A moment bootstrap for the spinless t–V model on the stub chain at n = 1/2

Spinless fermions move on an infinite one-dimensional lattice with sites A, B and C in each cell. Each cell's bonds, with the far end's cell offset in brackets, are of two types:
  α (backbone): A–B, B–A(1)
  β (stubs): A–C
Coordination numbers are 3 for A, 2 for B, and 1 for C.

  H = Σ_bonds [−t T_ij + V q_i q_j],

with T_ij = c†_i c_j + h.c. and q_i = n_i − ½. Here t = 1 and V = 2. There are n = 1/2 fermions per site, or 3/2 per cell, and e is the ground-state energy per site. Which families of operators raise the lower bound on e most?

Bounds on e are rounded outwards (lower ones down, upper ones up), and a tiny safety margin can shift even round values. Gaps and percentages come from the rounded bounds.

For any operators O_a, the matrix ⟨O_a† O_b⟩ is positive semidefinite. The expectation values (moments) of a ground state averaged over the symmetries of H, particle–hole included, obey this. So the least energy of all symmetric moments that do, and that have the given density, is a lower bound, which a sum of squares certifies. Sites are named by position, so B1 is site B of cell 1. The equations of motion
  [c(A1), H] = −[c(B0) + c(B1) + c(C1)] + 2 [q(B0) + q(B1) + q(C1)] c(A1),
  [c(B0), H] = −[c(A0) + c(A1)] + 2 [q(A0) + q(A1)] c(B0),
  [c(C0), H] = −c(A0) + 2 q(A0) c(C0)
suggest which O to try.

Positive density matrices on single bonds, kept throughout, give e ≥ −1.50001. At that optimum the amplitudes g = ⟨c†_i c_j⟩ around site A have Σg² = 3 × 0.500² ≈ 0.750, above Pauli's limit ⟨n⟩(1 − ⟨n⟩) = 0.500 × 0.500 ≈ 0.250. Operators are taken from windows: those of radius 0 to 15, counted in bonds, around the sites A0 B0 C0 A1 B1 C1 A2 C2 hold 8, 10, 12, 16, …, 48 and 52 sites. Taking as O every c_i and c†_i in the largest window gives −1.05921. With windows of radius 0, 1, 2, 3, 5, 8, 12 and 15 this bound is −1.07547, −1.06005, −1.05944, −1.05927, −1.05921, −1.05921, −1.05921 and −1.05921.

Upper bounds come from trial states. Uncorrelated sites, filled at random, have energy 0. A Hartree–Fock state in a quadrupled cell (densities that differ by up to 0.75 on equivalent sites) gives e ≤ −0.74544. Matrix-product states of bond dimension 16 and 40 give e ≤ −0.74966 and −0.75700. Large domains of trial states with densities 1/3 and 2/3 give e ≤ −0.79952. A gap is the distance from a lower bound to −0.79952, relative to the energy 0.79952 gained over the uncorrelated sites.

Each round now tries every remaining family and keeps the best. One-site operators fill the window of radius 7, and the others that of radius 6, which has 23 bonds. Here a pair i, j is a bond; a triple i, j, k is any three connected sites; l is two bonds from i. Adjoints are included. The 6-site ρ is the density matrix of the sites A0 B0 C0 A1 B1 C1. A ground state also has ⟨[H, O]⟩ = 0, which is tried for number-conserving O of low degree whose equation needs no new moments. Trials above a size limit were skipped. Each entry is the rise of the rounded lower bound, in percent of the distance 0.25969 from −1.05921 to the upper bound, and 0 stands for anything under 0.05.
family | new moments at first | round 1 | round 2 | round 3 | round 4
{n_i, c†_i c_j} | 131 | 77.9 | 0.9 | 0.3 | 0.1
c_i c_j | 42 | 0 | 0 | 0 | 0
q_i c_j | 166 | 94.8 | 2.5 | kept | kept
q_i q_j | 42 | 0 | 0 | 0 | 0
c†_i c_j c_k | 352 | 0 | 1.5 | 0.8 | kept
q_i q_j c_k | 427 | 88.1 | 2.5 | 0.7 | not tried
c†_i c_l | 129 | 0 | 0 | 0 | 0
6-site ρ | 199 | 95.8 | kept | kept | kept
⟨[H, O]⟩ = 0 | 0 | no equations | 0.3 | 0.1 | 0.1
Once 6-site ρ is in, the gain from c†_i c_j c_k grows from 0% to 1.5%. Most of what q_i c_j offered in round 1 is also supplied by 6-site ρ. Most of what q_i q_j c_k offered in round 1 is also supplied by 6-site ρ.

In the ladder each row adds to those above it. The last columns are some uncertified means at one optimum. Sums and limits use their unrounded values.
added | moments | largest matrix | seconds for this solve alone | lower bound | gap | T_ij on α | q_i q_j on α | T_ij on β | q_i q_j on β | Σg² | Pauli's limit
bonds only | 4 | 2 | <0.1 | −1.50001 | 88% | 1.000 | −0.250 | 1.000 | −0.250 | 0.750 | 0.250
c_i | 36 | 52 | <0.1 | −1.05921 | 32% | 0.517 | −0.250 | 0.643 | −0.250 | 0.237 | 0.250
6-site ρ | 235 | 52 | 0.1 | −0.81031 | 1.3% | 0.448 | −0.155 | 0.556 | −0.179 | 0.178 | 0.250
q_i c_j | 381 | 98 | 0.2 | −0.80370 | 0.52% | 0.434 | −0.152 | 0.574 | −0.181 | 0.177 | 0.250
c†_i c_j c_k | 912 | 185 | 2 | −0.80161 | 0.26% | 0.426 | −0.151 | 0.583 | −0.184 | 0.176 | 0.250
⟨[H, O]⟩ = 0 | 912 | 185 | 2 | −0.80126 | 0.22% | 0.423 | −0.151 | 0.580 | −0.186 | 0.174 | 0.250
all the others at once | 2292 | 272 | 11 | −0.80056 | 0.13% | 0.423 | −0.151 | 0.581 | −0.186 | 0.174 | 0.250

From the bound −0.80126 after round 4, leaving out q_i c_j costs 0.00465; c_i costs 0.00318; c†_i c_j c_k costs 0.00220; 6-site ρ costs 0.00079; ⟨[H, O]⟩ = 0 costs 0.00035.

Result: −0.80056 ≤ e ≤ −0.79952, a gap of 0.13%. The best single-domain mean-field energy found, −0.74544, is too high by 0.05408 to 0.05512.